Four charged spinless bosons on a sphere around a monopole

Four charged spinless bosons move on a continuous sphere of radius R = 1.5 bohr, pierced evenly by three flux quanta (all Landau levels, no Zeeman term). In units of R and ħ²/mR², and with kinetic momenta π, H = Σ½πᵢ² + ΣV over six pairs, with V = 1.5/r along the chord r. E is the lowest level with L = 2.

Bounds are rounded outwards (lower ones down, upper ones up). Gaps come from the printed numbers.

Shells l = 3/2, 5/2, 7/2, 9/2, … have energies 0.75, 3.25, 6.75, 11.25, … This symmetry first occurs in the configuration (3/2)⁴, and has 1, 3, 5, 3, 3, 8, 2, … multiplets at kinetic energies 3, 5.5, 8, 9, 10.5, 11.5, 13, … So r ≤ 2 gives E ≥ 3 + 6 × 0.75 = 7.5.

In Legendre polynomials 1/r = ΣPₖ and r = 4/3 − (4/5)P₁ − (4/21)P₂ − (4/45)P₃ − … By exchange symmetry and angular momentum J, that state and the first of some other symmetries have these numbers of pairs.
pair | J | ⟨1/r⟩ = ⟨P₀⟩ + ⟨P₁⟩ + … | ⟨r⟩ | L = 2 | L = 3 | L = 0 | L = 4
(3/2)², symmetric | 1 | 1 − 11/25 + 1/25 + 3/175 = 108/175 | 176/105 | 18/5 | 3 | 21/5 | 11/5
(3/2)², symmetric | 3 | 1 + 9/25 + 1/25 + 1/1225 = 1716/1225 | 2288/2205 | 12/5 | 3 | 9/5 | 19/5
For L = 2, first order is 3 + 1.5 × (2.2217 + 3.3620), so E ≤ 11.376. Bazley's V ≥ Π(ΠV⁻¹Π)⁻¹Π, with Π projecting on this configuration, puts 1/⟨r⟩ for ⟨1/r⟩, giving 3 + 1.5 × (2.1477 + 2.3129) ≈ 9.691, but the untouched levels start at 5.5, so only that much is proved.

Projecting V + c on all products under a kinetic cut leaves the others above cut − 6c. For example 1/(V + 2.8) ≈ 0.245 − 0.0580P₁ − 0.0364P₂ − 0.0250P₃ − … Against Rayleigh–Ritz there, relative to the Coulomb shift 7.67:
cut | multiplets | c | lower | upper | gap | time
8 | 4 | 0 | 8.000 | 11.140 | 41% | 10 ms
11.5 | 15 | 0.1 | 10.300 | 10.847 | 7.1% | 40 ms
16 | 41 | 0.8 | 10.446 | 10.707 | 3.4% | 0.13 s
21 | 86 | 1.7 | 10.497 | 10.681 | 2.4% | 0.36 s
27.5 | 176 | 2.8 | 10.526 | 10.669 | 1.9% | 1.7 s
At the last cut c = 0 would give 10.481. Altogether 10.526 ≤ E ≤ 10.669. In the trial state's main configurations, the projected (and trial) state has weight 0.914 (0.889) in (3/2)⁴, 0.049 (0.057) in (3/2)³(5/2), 0.021 (0.027) in (3/2)²(5/2)², 0.008 (0.011) in (3/2)³(7/2) and 0.006 (0.009) in (3/2)²(5/2)(7/2), and its pairs average P₁ ≈ −0.177 (−0.181), P₂ ≈ 0.009 (0.001) and P₃ ≈ −0.015 (−0.021).

The same method encloses those other symmetries' lowest levels.
symmetry | first in | first order | lowest level | against E
L = 3 | (3/2)⁴ | 3 + 1.5 × (1.8514 + 4.2024) ≈ 12.081 | [10.68, 10.84] | 0.011 to 0.314 above
L = 0 | (3/2)⁴ | 3 + 1.5 × (2.5920 + 2.5215) ≈ 10.670 | [9.910, 9.999] | 0.527 to 0.759 below
L = 4 | (3/2)⁴ | 3 + 1.5 × (1.3577 + 5.3231) ≈ 13.021 | [11.31, 11.52] | 0.641 to 0.994 above